Li₃Be¹²⁺ as a chain of two pairs: a lower bound from the local energy of a combination of Slater functions

An electron moves around these fixed nuclei, with positions (x, y, z) in bohr:
  1: charge 4 at (0, 0, −0.417)
  2: charge 3 at (0, 0, −0.097)
  3: charge 3 at (0, 0, 0.383)
  4: charge 3 at (0, 0, 0.703)
E is the ground-state energy. In atomic units, without the constant repulsion between the nuclei, H = −∇²/2 + V, where V is the sum over the nuclei of −(charge)/(distance from the nucleus). Write Δ for ∇².
A variational calculation with many Gaussians gives E ≈ −25.83 (computed). The task is to prove a lower bound without a basis set.

Terms that are alike share a coefficient, and are written as sums:
  Σ is over all the nuclei
  Σ_A is over nucleus 1
  Σ_B is over nucleus 2
  Σ_C is over nucleus 3
  Σ_D is over nucleus 4
  Σ_K is over the pair (1, 2), 0.32 apart
  Σ_L is over the pair (3, 4), 0.32 apart
  Σ_M is over the pair (2, 3), 0.48 apart
Inside a sum, a is the electron's distance from the first nucleus and b from the second. So |∇a| = 1 and Δa = 2/a, and c = ∇a·∇b is the cosine of the angle between the directions to the two nuclei. Also r² = x² + y² + z².

For a positive function P, which may have cusps but no kink across a surface, the local energy of φ = P is
  W = Hφ/φ = V − ΔP/(2P).
For any state ψ, integration by parts gives ⟨ψ|H − W|ψ⟩ = ∫|∇ψ − ψ∇φ/φ|²/2 ≥ 0, so E ≥ inf W (Barta's inequality). If P is a linear combination of fixed functions, W ≥ a given bound is one linear constraint on the coefficients for each point, so the best bound comes from linear programs, and needs no integrals. Only a few constraints are active. Adding a multiple of f to P changes W at the rate ((V − W)f − Δf/2)/P. The sum of these rates, weighted by the active constraints' Lagrange multipliers, is the rate at which the best bound starts to change, so it gives the coefficient's sign. The exception is an f that outgrows P far away, as a negative coefficient would then make P negative. Limits are for ε → 0⁺. Where W diverges, the constraint is that its leading coefficient is not negative, and the rates are those of that coefficient. The rates use the printed coefficients. Multipliers and optimized values are only computed. The multipliers add up to 1, apart from those where W diverges, and negligible ones are left out. “Proved” means that P > 0 and W ≥ the bound were verified for all configurations by interval arithmetic on boxes, with 1/r as a coordinate far away, and with each pole bounded through its coefficient. Proved bounds are rounded down, and the gaps and their percentages come from the bounds and E as printed.

Far away, W tends to −k²/2 if P falls off as exp(−kr), so the bound can only approach E if k ≤ √(−2E) ≈ 7.19. Start with equal orbitals on all the nuclei, P = Σ(exp(−6.7a)). At a nucleus, W has a pole with coefficient 6.7/P minus the charge. For one nucleus of each kind:
  nucleus 1: P ≈ 1.122, coefficient 1.971
  nucleus 2: P ≈ 1.162, coefficient 2.766
  nucleus 3: P ≈ 1.162, coefficient 2.766
  nucleus 4: P ≈ 1.122, coefficient 2.971
No pole is negative, and E ≥ −33.8 is proved, which leaves a gap of 8.0 to the computed E. W is lowest at (0, 0, 0.14), 0.24 from nuclei 2 and 3, which is constraint (1).

Each new term comes from a scan of simple ones, with exponents and constants sized from the variational calculation. Every candidate in turn is added, with all the coefficients roughly optimized, and is set aside if that fails or makes them very large. One of the rest is picked by how close its bound comes to the computed E, with a penalty for a long formula. The other candidates shown are sampled afterwards, favouring those that gain, but leaving out any that beat it or nearly tie. Pairs of the candidates shown are tried too, though some may be skipped. A pair is kept only if it looks clearly better than those tried that include the term picked and have no tiny coefficient. The search also tries dropping a term that it added earlier. These tries are reported only when they are adopted.

Round 1. About 130 candidates are tried for a term βf, including these:
  f = exp(−10√(0.1 + r²)), Δf = (100r²/(0.1 + r²) + 10r²/((0.1 + r²)√(0.1 + r²)) − 30/√(0.1 + r²)) exp(−10√(0.1 + r²)).
  f = Σ_B(a exp(−20a)), Δf = Σ_B((2/a − 80 + 400a) exp(−20a)).
  f = Σ_L(ab exp(−3.35a − 3.35b)), Δf = Σ_L((2a/b + 2b/a − 6.7a(2 + c) − 6.7b(2 + c) + 2c + 22.445ab(1 + c)) exp(−3.35a − 3.35b)). It outgrows P far away, so β ≥ 0.
  f = Σ_M(b exp(−6.7a)), Δf = Σ_M((2/b − 13.4b/a + 44.89b − 13.4c) exp(−6.7a)). It outgrows P far away, so β ≥ 0.
  f = Σ_B(exp(−10a)), Δf = Σ_B((100 − 20/a) exp(−10a)).
  f = Σ_C(a exp(−6.7a)), Δf = Σ_C((2/a − 26.8 + 44.89a) exp(−6.7a)). It outgrows P far away, so β ≥ 0.
With all the coefficients optimized again:
  f | rate at (1) | best β | bound
  exp(−10√(0.1 + r²)) | 2.0 | 0.39 | −33.0
  Σ_B(a exp(−20a)) | −0.24 | −4.6 | −32.6
  Σ_L(ab exp(−3.35a − 3.35b)) | 0.11 | 4.2 | −33.3
  Σ_M(b exp(−6.7a)) | −4.7 | no gain (meaning under about 1% of what is left to gain)
  Σ_B(exp(−10a)) | −2.4 | −0.46 | −32.5
  Σ_C(a exp(−6.7a)) | 1.3 | 0.54 | −33.1
Keep Σ_B(exp(−10a)), so that P = Σ(exp(−6.7a)) + β Σ_B(exp(−10a)).
With β = −0.45, E ≥ −32.6 is proved, which leaves a gap of 6.8.
At the optimum, the active constraints are:
  (1) (0, 0, 0.14), 0.24 from nuclei 2 and 3: multiplier 1
  (2) (ε, 0, −0.097), on nucleus 2: the coefficient of 1/ε in W, multiplier 0.29

Round 2. About 130 candidates are tried for a term γf, including these:
  f = Σ_D(a³ exp(−6.7a)), Δf = Σ_D((12a − 53.6a² + 44.89a³) exp(−6.7a)). It outgrows P far away, so γ ≥ 0.
  f = Σ_B(exp(−6.7a)), Δf = Σ_B((44.89 − 13.4/a) exp(−6.7a)).
  f = Σ_K(a² exp(−6.7b)), Δf = Σ_K((6 − 13.4a²/b + 44.89a² − 26.8ac) exp(−6.7b)). It outgrows P far away, so γ ≥ 0.
  f = Σ_A(a² exp(−6.7a)), Δf = Σ_A((6 − 40.2a + 44.89a²) exp(−6.7a)). It outgrows P far away, so γ ≥ 0.
  f = Σ_L((b − a) exp(−6.7b)), Δf = Σ_L((−2/a + 2/b − 13.4(b − a)/b + 13.4(c − 1) + 44.89(b − a)) exp(−6.7b)).
  f = Σ_L(exp(−3.35a − 3.35b)/(a + b)), Δf = Σ_L((−6.7/(a(a + b)) − 6.7/(b(a + b)) + 22.445(1 + c)/(a + b) − 2/(a(a + b)²) − 2/(b(a + b)²) + 13.4(1 + c)/(a + b)² + 4(1 + c)/(a + b)³) exp(−3.35a − 3.35b)).
  f = z exp(−6.7√(0.1 + r²))/(0.1 + r²), Δf = (−33.5z/((0.1 + r²)√(0.1 + r²)) − 10z/(0.1 + r²)² + 44.89r²z/(0.1 + r²)² + 33.5r²z/((0.1 + r²)²√(0.1 + r²)) + 8r²z/(0.1 + r²)³) exp(−6.7√(0.1 + r²)).
With all the coefficients optimized again:
  f | rates at (1), (2) | weighted sum | best γ | bound
  Σ_D(a³ exp(−6.7a)) | 0.012, −0.010 | 0.0091 | no gain
  Σ_B(exp(−6.7a)) | 0.41, 5.1 | 1.9 | 0.82 | −31.6
  Σ_K(a² exp(−6.7b)) | 2.4, 0.52 | 2.6 | 0.078 | −32.3
  Σ_A(a² exp(−6.7a)) | −0.019, −0.052 | −0.034 | no gain
  Σ_L((b − a) exp(−6.7b)) | −0.15, −0.0065 | −0.15 | −0.73 | −32.4
  Σ_L(exp(−3.35a − 3.35b)/(a + b)) | −4.8, −0.047 | −4.8 | −0.046 | −32.3
  z exp(−6.7√(0.1 + r²))/(0.1 + r²) | 19, 0.42 | 19 | 0.020 | −32.1
Keep Σ_B(exp(−6.7a)), so that P = Σ(exp(−6.7a)) + β Σ_B(exp(−10a)) + γ Σ_B(exp(−6.7a)).
With γ = 0.8 and β = −0.88, E ≥ −31.7 is proved, which leaves a gap of 5.9.
At the optimum, the active constraints are:
  (1) (0, 0, 0.17), 0.21 from nucleus 3: multiplier 0.68
  (2) (0, 0, −0.28), 0.14 from nucleus 1: multiplier 0.32
  (3) (ε, 0, −0.097), on nucleus 2: the coefficient of 1/ε in W, multiplier 0.42

Round 3. So far k = 6.7. Try other values in P = Σ(exp(−ka)) + β Σ_B(exp(−10a)) + γ Σ_B(exp(−ka)), optimizing the coefficients for each:
  k = 5.1: −33.8
  k = 5.7: −32.7
  k = 6.2: −32.0
  k = 6.7: −31.6
  k = 7.1: −32.6
So k stays at 6.7.

Round 4. About 130 candidates are tried for a term δf, including these:
  f = Σ_B(exp(−20a)), Δf = Σ_B((400 − 40/a) exp(−20a)).
  f = Σ_L(ab exp(−3.35a − 3.35b)). It outgrows P far away, so δ ≥ 0.
  f = z² exp(−6.7√(0.1 + r²))/(0.1 + r²), Δf = (2/(0.1 + r²) − 46.9z²/((0.1 + r²)√(0.1 + r²)) − 14z²/(0.1 + r²)² + 44.89r²z²/(0.1 + r²)² + 33.5r²z²/((0.1 + r²)²√(0.1 + r²)) + 8r²z²/(0.1 + r²)³) exp(−6.7√(0.1 + r²)).
  f = Σ_M(exp(−5.36a − 1.34b)), Δf = Σ_M((−10.72/a − 2.68/b + 1.7956(17 + 8c)) exp(−5.36a − 1.34b)).
  f = Σ_L(b exp(−6.7a)), Δf = Σ_L((2/b − 13.4b/a + 44.89b − 13.4c) exp(−6.7a)). It outgrows P far away, so δ ≥ 0.
With all the coefficients optimized again:
  f | rates at (1), (2), (3) | weighted sum | best δ | bound
  Σ_B(exp(−20a)) | −1.2, −3.6, 16 | 4.8 | 0.22 | −31.2
  Σ_L(ab exp(−3.35a − 3.35b)) | 0.055, −0.077, −0.015 | 0.0065 | no gain
  z² exp(−6.7√(0.1 + r²))/(0.1 + r²) | 2.2, 0.76, −0.026 | 1.7 | 1.5 | −30.9
  Σ_M(exp(−5.36a − 1.34b)) | 4.1, −2.4, 1.1 | 2.5 | 0.034 | −31.6
  Σ_L(b exp(−6.7a)) | 2.9, −0.41, −0.089 | 1.8 | 0.099 | −31.6
Keep z² exp(−6.7√(0.1 + r²))/(0.1 + r²), so that P = Σ(exp(−6.7a)) + β Σ_B(exp(−10a)) + γ Σ_B(exp(−6.7a)) + δz² exp(−6.7√(0.1 + r²))/(0.1 + r²).
With δ = 1, γ = 0.8 and β = −0.87, E ≥ −31 is proved, which leaves a gap of 5.2.
At the optimum, the active constraints are:
  (1) (0.336, 0, 0.12), 0.40 from nucleus 2: multiplier 0.64
  (2) (0, 0, −0.29), 0.13 from nucleus 1: multiplier 0.36
  (3) (ε, 0, −0.097), on nucleus 2: the coefficient of 1/ε in W, multiplier 0.4

Round 5. About 120 candidates are tried for a term ηf, including these:
  f = Σ_B(exp(−20a)).
  f = Σ_K((a − b)² exp(−3.35a − 3.35b)), Δf = Σ_K((4(a − b)/a − 6.7(a − b)²/a − 4(a − b)/b − 6.7(a − b)²/b + 4(1 − c) + 22.445(1 + c)(a − b)²) exp(−3.35a − 3.35b)).
  f = Σ_K(exp(−6.7a − 3.35b)), Δf = Σ_K((−13.4/a − 6.7/b + 11.2225(5 + 4c)) exp(−6.7a − 3.35b)).
  f = Σ_L((b² − a²) exp(−10b)), Δf = Σ_L((20a²/b − 60b − 100a² + 40ac + 100b²) exp(−10b)).
With all the coefficients optimized again:
  f | rates at (1), (2), (3) | weighted sum | best η | bound
  Σ_B(exp(−20a)) | −0.25, −3.0, 15 | 4.8 | 0.45 | −29.8
  Σ_K((a − b)² exp(−3.35a − 3.35b)) | 0.021, −1.5, 0.21 | −0.44 | −2.5 | −30.6
  Σ_K(exp(−6.7a − 3.35b)) | −0.46, 11, 0.032 | 3.7 | 0.75 | −30.2
  Σ_L((b² − a²) exp(−10b)) | −0.015, −0.0016, −0.00038 | −0.010 | no gain
Keep Σ_B(exp(−20a)), so that P = Σ(exp(−6.7a)) + β Σ_B(exp(−10a)) + γ Σ_B(exp(−6.7a)) + δz² exp(−6.7√(0.1 + r²))/(0.1 + r²) + η Σ_B(exp(−20a)).
With η = 0.4, δ = 2.3, γ = 1.5 and β = −1.95, E ≥ −29.9 is proved, which leaves a gap of 4.1.

So far, P = Σ(exp(−6.7a)) − 1.95 Σ_B(exp(−10a)) + 1.5 Σ_B(exp(−6.7a)) + 2.3z² exp(−6.7√(0.1 + r²))/(0.1 + r²) + 0.4 Σ_B(exp(−20a))
gives E ≥ −29.9. The gap is 16% of the binding energy, −E.

The search went further. Those steps are left out, as each gained little or was not proved, but they did lead to a better bound. The best one proved is E ≥ −29.6, which leaves a gap of 3.8, and comes from
  P = Σ(exp(−6.7a)) − 2.4 Σ_B(exp(−10a)) + 2 Σ_B(exp(−6.7a)) + 3z² exp(−6.7√(0.1 + r²))/(0.1 + r²) + 0.6 Σ_B(exp(−20a)) − 7 Σ_A(a² exp(−10a)).